The 4pσ level of NeF¹⁸⁺ at R = 3 bohr

An electron in ℝ³ has H = −½Δ − 10/r_A − 9/r_B in atomic units, with A and B fixed 3 apart. In ξ = (r_A+r_B)/3 and η = (r_B−r_A)/3, 4pσ has axial angular momentum m = 0, 2 nodes in ξ and one node in η. We enclose the 4pσ eigenvalue E.

Bounds are rounded outwards (lower ones down, upper ones up). Gaps and percentages come from the printed numbers, unless stated otherwise.

At R = 0 the level is the 4p state of charge 19, at −361/32. 3sσ and 4pσ never cross, so at large R they end at −50/9 (n = 3 on A) and −9/2 (n = 3 on B), 4pσ with parabolic numbers n₁ = 2, n₂ = 0.

With E = −(2/9)p², 2r_Ar_B(H−E) splits into
X = −∂(ξ²−1)∂ + p²(ξ²−1) − 57ξ on ξ > 1 and Y = −∂(1−η²)∂ + p²(1−η²) − 3η on |η| < 1.
Let α be X's third eigenvalue, and β Y's second. Both grow with p, and they cancel at the p of 4pσ. So any p and λ with α ≥ λ ≥ −β prove E ≥ −(2/9)p², and the reverse inequalities prove the reverse.

For a lower bound take p = 5.65 and λ = −12.7, and put ν = 57/2p = 570/113 and x = 11.3(ξ−1). Expand in Laguerre functions, f = e^(−x/2) Σ cₖLₖ(x). X is the diagonal 22.6(k+1/2) − ν(ν−1) − 57, plus D†D with D = x d/dx + x/2 − 457/113. D†D is a sum of squares that link neighbouring k. Dropping the squares that reach k ≥ 4 can only lower X + 12.7. It leaves a diagonal tail ≥ 36.9 and this form, exact in the proof and rounded here:
−53.40c₀² − 30.80c₁² − 8.200c₂² + 14.40c₃² + (4.044c₀ + c₁)² + (3.044c₁ + 2c₂)² + (2.044c₂ + 3c₃)².
Gaussian elimination, here and below on the exact form, gives the pivots −37.0 (c₀), −20.1 (c₁), 1.82 (c₂), 2.78 (c₃). Each negative one counts an eigenvalue under λ, and with 2 negative pivots, α ≥ −12.7.

On series Σ (2l+1)uₗPₗ(η) of Legendre polynomials, Y − 12.7 has the form Σ [(2l+1)(l²+l−15.7)uₗ² + 3(l+1)(uₗ−uₗ₊₁)² + 31.9225(l+1)(l+2)(uₗ−uₗ₊₂)²/(2l+3)]. Dropping the squares that reach l ≥ 7 leaves a tail ≥ 40.3 and this symmetric 7×7 band matrix:
l | diagonal | to l+1 | to l+2 | pivot
0 | 8.582 | −3 | −21.28 | 8.58
1 | 6.207 | −6 | −38.31 | 5.16
2 | 42.51 | −9 | −54.72 | −45.3
3 | 104.3 | −12 | −70.94 | 81.3
4 | 207.5 | −15 | −87.06 | 98.0
5 | 261.2 | −18 | – | 118
6 | 447.0 | – | – | 338
With one negative pivot, β ≥ 12.7 and E ≥ −(2/9)(5.65)² ≥ −7.10.

For an upper bound keep every square, but set the coefficients with k ≥ 4 or l ≥ 7 to zero, which can only raise α and β. At p = 5.6, λ = −13 and ν = 285/56, X + 13 gives
−53.61c₀² − 31.21c₁² − 8.812c₂² + 13.59c₃² + (4.089c₀ + c₁)² + (3.089c₁ + 2c₂)² + (2.089c₂ + 3c₃)² + (1.089c₃)²,
with pivots −36.9 (c₀), −20.2 (c₁), 1.44 (c₂), −3.47 (c₃), so α < −13. Y − 13 gives Σ [(2l+1)(l²+l−16)uₗ² + 3(l+1)(uₗ−uₗ₊₁)² + 31.36(l+1)(l+2)(uₗ−uₗ₊₂)²/(2l+3)]:
l | diagonal | to l+1 | to l+2 | pivot
0 | 7.907 | −3 | −20.91 | 7.91
1 | 4.632 | −6 | −37.63 | 3.49
2 | 39.67 | −9 | −53.76 | −71.2
3 | 100.3 | −12 | −69.69 | 50.5
4 | 202.3 | −15 | −85.53 | 11.2
5 | 358.0 | −18 | – | −1344
6 | 579.6 | – | – | 679
With 2 negative pivots, β < 13 and E < −6.96.

Keeping N Laguerre and L Legendre terms, and tuning p, gives these bounds on E. The spreads are the distances between the two bounds on α, and on β, at the true p.
N | L | α spread | β spread | lower | upper | gap/(−E) | time
0 | 0 | – | – | −11.1 | none | – | 5 ms
4 | 3 | 0.07 | 11 | −8.49 | −6.62 | 27% | 7 ms
4 | 5 | 0.07 | 2 | −7.30 | −6.99 | 4.4% | 7 ms
4 | 7 | 0.07 | 0.07 | −7.041 | −7.019 | 0.31% | 10 ms
5 | 9 | 2×10⁻⁶ | 0.0009 | −7.02306 | −7.02291 | 0.0021% | 7 ms
5 | 11 | 2×10⁻⁶ | 6×10⁻⁶ | −7.0229259 | −7.0229246 | 1.9×10⁻⁵% | 6 ms
6 | 13 | 6×10⁻⁹ | 2×10⁻⁸ | −7.0229248214 | −7.0229248180 | 4.8×10⁻⁸% | 8 ms
The first row, with no squares, solves 10p + 28.5/p − 812.25/p² = 58. With long cuts but one whole group of squares omitted, the bound is −9.00 without p²(1−η²) (28% too low), −8.17 without D†D (16% too low) and −7.92 without 3(1−η) (13% too low).

Uncertified, the eigenfunctions of X and Y for 4pσ have ⟨ξ⟩ = 1.469, ⟨ξ²⟩ = 2.305, ⟨η⟩ = −0.897 and ⟨η²⟩ = 0.815. So ⟨1/r_A⟩ = (2/3)(1.469 − 0.897)/(2.305 − 0.815) = 0.256, ⟨1/r_B⟩ = (2/3)(1.469 + 0.897)/(2.305 − 0.815) = 1.06. Their unrounded values give ⟨−½Δ⟩ = 5.07 and, by the virial theorem, dE/dR = 0.65.

Changing B's charge at R = 3, cuts that reach a gap of 0.01% before rounding give:
Z_B | p | N | L | E
0 | 3.8 | 4 | 10 | [−3.1252, −3.1249]
2.25 | 4.1 | 5 | 10 | [−3.7150, −3.7148]
4.5 | 4.4 | 5 | 10 | [−4.3238, −4.3235]
6.75 | 4.7 | 5 | 10 | [−4.9657, −4.9655]
9 | 5.6 | 5 | 9 | [−7.0231, −7.0229]